Bounds on the magnetization of the t–J model on a chain with four-rings and four sites per cell at n = 3/4

Spin-½ electrons move on an infinite one-dimensional lattice with sites A, B, C and D in each cell, and the operators c are projected so that no site is doubly occupied. Each cell's bonds, with the far end's cell offset in brackets, are of five types:
  α: A–B
  β: A–C, A–D
  γ: A–A(1)
  δ: B–B(1)
  ζ: C–D(1)
Coordination numbers are 5 for A, 3 for B, and 2 for C and D.

  H = Σ_bonds [−t T_ij + J(S_i·S_j − (1/4) n_i n_j)],

with T_ij = Σ_σ (c†_iσ c_jσ + h.c.), n_i = n_i↑ + n_i↓ and S_i the spin at i. Here t = 1 and J = 0.4. There are n = 3/4 electrons per site, or 3 per cell. Let m be twice the total Sᶻ per site, and e(m) the lowest energy per site at that m. How large can m be in a ground state, with and without a field term −b m?

Bounds are rounded outwards (lower ones down, upper ones up), the lines' intercepts down and trial values Φ up. Percentages come from the printed numbers, and the percentage of saturation is rounded up.

Lower bounds come from Anderson's argument. In a symmetry-averaged state equivalent terms have equal means, so one cell of H − μ Σ n_i − 2bSᶻ has the same mean as any cluster operator h with the same total coefficient for each type of term. That mean is at least the lowest level of h over all particle numbers, or the sum of these if several clusters share h. The equivalent sites are C ~ D. The coefficients are optimized on the sites A0 B0 C0 A1 D1 (I) and A0 B0 A1 B1 B2 (II), and then on A0 B0 C0 A1 B1 C1 D1 A2 D2, there with T_ij and S_i·S_j allowed on further pairs, in 8 s a point. Sites are named by position, so B1 is site B of cell 1. Upper bounds are from matrix-product states of bond dimension up to 56. The gap between the two is given relative to the energy 0.641 that the lowest trial state gains over uncorrelated sites, filled at random. These have energy −0.084.

At m = 1/12, with sites numbered from 1 as listed, the coefficients on five sites, at μ = 1.43 and b = 0.01, round to
  h on I = −0.1 T_12 − 1.01 T_13 − 0.99 T_45 − 0.66 T_14 − T_35 + 0.05 S_1·S_2 + 0.42 S_1·S_3 + 0.38 S_4·S_5 + 0.28 S_1·S_4 + 0.4 S_3·S_5 − 0.21 n_1 n_2 − 0.12 n_1 n_3 − 0.08 n_4 n_5 − 0.21 n_1 n_4 − 0.1 n_3 n_5 − 0.15 n_1 − 0.32 n_4 + 0.11 n_2 − 1.42 n_3 − 1.44 n_5 − 0.01 Sᶻ_1 − 0.01 Sᶻ_4 − 0.01 Sᶻ_2 − 0.02 Sᶻ_3 − 0.02 Sᶻ_5.
  h on II = −0.39 T_12 − 0.51 T_34 − 0.34 T_13 − 0.73 T_24 − 0.27 T_45 + 0.11 S_1·S_2 + 0.24 S_3·S_4 + 0.12 S_1·S_3 + 0.23 S_2·S_4 + 0.17 S_4·S_5 + 0.07 n_1 n_2 + 0.04 n_3 n_4 + 0.11 n_1 n_3 − 0.2 n_2 n_4 + 0.1 n_4 n_5 − 0.47 n_1 − 0.49 n_3 − 0.58 n_2 − 0.79 n_4 − 0.17 n_5 − 0.02 Sᶻ_4 + 0.01 Sᶻ_5.
With 0, 1, 2, … electrons the lowest levels are about 0.00, −2.93, −4.673, −4.705, −4.710, −4.690 on I; 0.00, −1.70, −2.70, −2.898, −2.896, −2.76 on II. The proved minima give e ≥ [−4.7100 − 2.8982 + 1.43 × 3 + 0.01 × 1/3]/4 ≥ −0.829. A separate certificate, not shown, has less rounded coefficients, and its own minima over all particle numbers give −0.828.

At m = 7/12, the coefficients on five sites, at μ = 0.92 and b = 0.32, round to
  h on I = −0.47 T_12 − 1.17 T_13 − 0.83 T_45 − 0.84 T_14 − T_35 − 0.03 S_1·S_2 + 0.32 S_1·S_3 + 0.48 S_4·S_5 + 0.39 S_1·S_4 + 0.4 S_3·S_5 − 0.21 n_1 n_2 + 0.05 n_1 n_3 − 0.25 n_4 n_5 − 0.39 n_1 n_4 − 0.1 n_3 n_5 − 0.41 n_1 + 0.18 n_4 + 0.06 n_2 − 1.22 n_3 − 0.62 n_5 − 0.05 Sᶻ_1 − 0.23 Sᶻ_4 − 0.02 Sᶻ_2 − 0.66 Sᶻ_3 − 0.62 Sᶻ_5.
  h on II = −0.21 T_12 − 0.32 T_34 − 0.16 T_13 − 0.52 T_24 − 0.48 T_45 + 0.1 S_1·S_2 + 0.33 S_3·S_4 + 0.01 S_1·S_3 + 0.34 S_2·S_4 + 0.06 S_4·S_5 + 0.12 n_1 n_2 − 0.01 n_3 n_4 + 0.29 n_1 n_3 + 0.12 n_2 n_4 − 0.22 n_4 n_5 − 0.4 n_1 − 0.29 n_3 − 0.42 n_2 − 0.56 n_4 − 0.11 Sᶻ_1 − 0.25 Sᶻ_3 − 0.26 Sᶻ_2 − 0.29 Sᶻ_4 − 0.07 Sᶻ_5.
The levels are about 0.00, −2.91, −4.17, −4.399, −4.402, −3.83 on I; 0.00, −1.36, −1.91, −2.122, −2.122, −1.91 on II. The proved minima give e ≥ [−4.4024 − 2.1221 + 0.92 × 3 + 0.32 × 7/3]/4 ≥ −0.755. A separate certificate with less rounded coefficients gives −0.754.

The table's other lower bounds, including all those on 9 sites, come from separate certificates that are not shown. Unless stated otherwise, what follows uses the better lower bound in each row. Full polarization is m = 3/4. Each certificate holds at every m, as a line of slope b below e(m).
m | lower bound, 5 sites | lower bound, 9 sites | upper bound | gap | the better bound's line
0 | −0.828 | −0.785 | −0.725 | 9.4% | −0.785
1/12 | −0.828 | −0.781 | −0.718 | 9.8% | −0.788 + 0.075m
1/4 | −0.820 | −0.764 | −0.692 | 11% | −0.796 + 0.127m
5/12 | −0.797 | −0.737 | −0.659 | 12% | −0.824 + 0.207m
1/2 | −0.778 | −0.718 | −0.640 | 12% | −0.845 + 0.254m
7/12 | −0.754 | −0.692 | −0.618 | 12% | −0.922 + 0.394m
3/4 | −0.695 | −0.608 | −0.551 | 8.9% | –
At full polarization any large enough b will do, so no line is listed.

Without a field, no line may lie above a trial energy at the ground state's m. Here the state with m = 0 reaches −0.725, so m ≤ (−0.725 + 0.845)/0.254 ≤ 0.48. That is 64% of saturation at most. By convexity and spin reversal e(0) is the minimum, so full polarization costs at least −0.608 + 0.725 = 0.117 and at most −0.551 + 0.785 = 0.234 per site. To beat the state with m = 1/4, saturation needs b ≥ (−0.608 + 0.692)/0.5 ≥ 0.168.

In a field, m minimizes e − bm. A line a + sm and a trial value Φ of e − bm then require a + (s − b)m ≤ Φ.
  At b = 0.08 the state with m = 0 reaches −0.725, so m ≤ (−0.725 + 0.922)/(0.394 − 0.08) ≤ 0.63.
  At b = 0.32 the state with m = 7/12 reaches −0.804, so m ≥ (−0.804 + 0.788)/(0.075 − 0.32) ≥ 0.06.
  At b = 0.16 or 0.24 the table's lines give no useful limit on m.

Convexity also brackets the field that holds a given m between chords (lower limits under 0.01 are left out):
  m = 1/12: b ≤ (−0.618 + 0.781)/0.5 ≤ 0.33
  m = 1/4: b ≤ (−0.551 + 0.764)/0.5 ≤ 0.43
  m = 5/12: b ≤ (−0.551 + 0.737)/(1/3) ≤ 0.56
  m = 1/2: b ≥ (−0.718 + 0.725)/0.5 ≥ 0.01 and b ≤ (−0.551 + 0.718)/0.25 ≤ 0.67
  m = 7/12: b ≥ (−0.692 + 0.725)/(7/12) ≥ 0.05 and b ≤ (−0.551 + 0.692)/(1/6) ≤ 0.85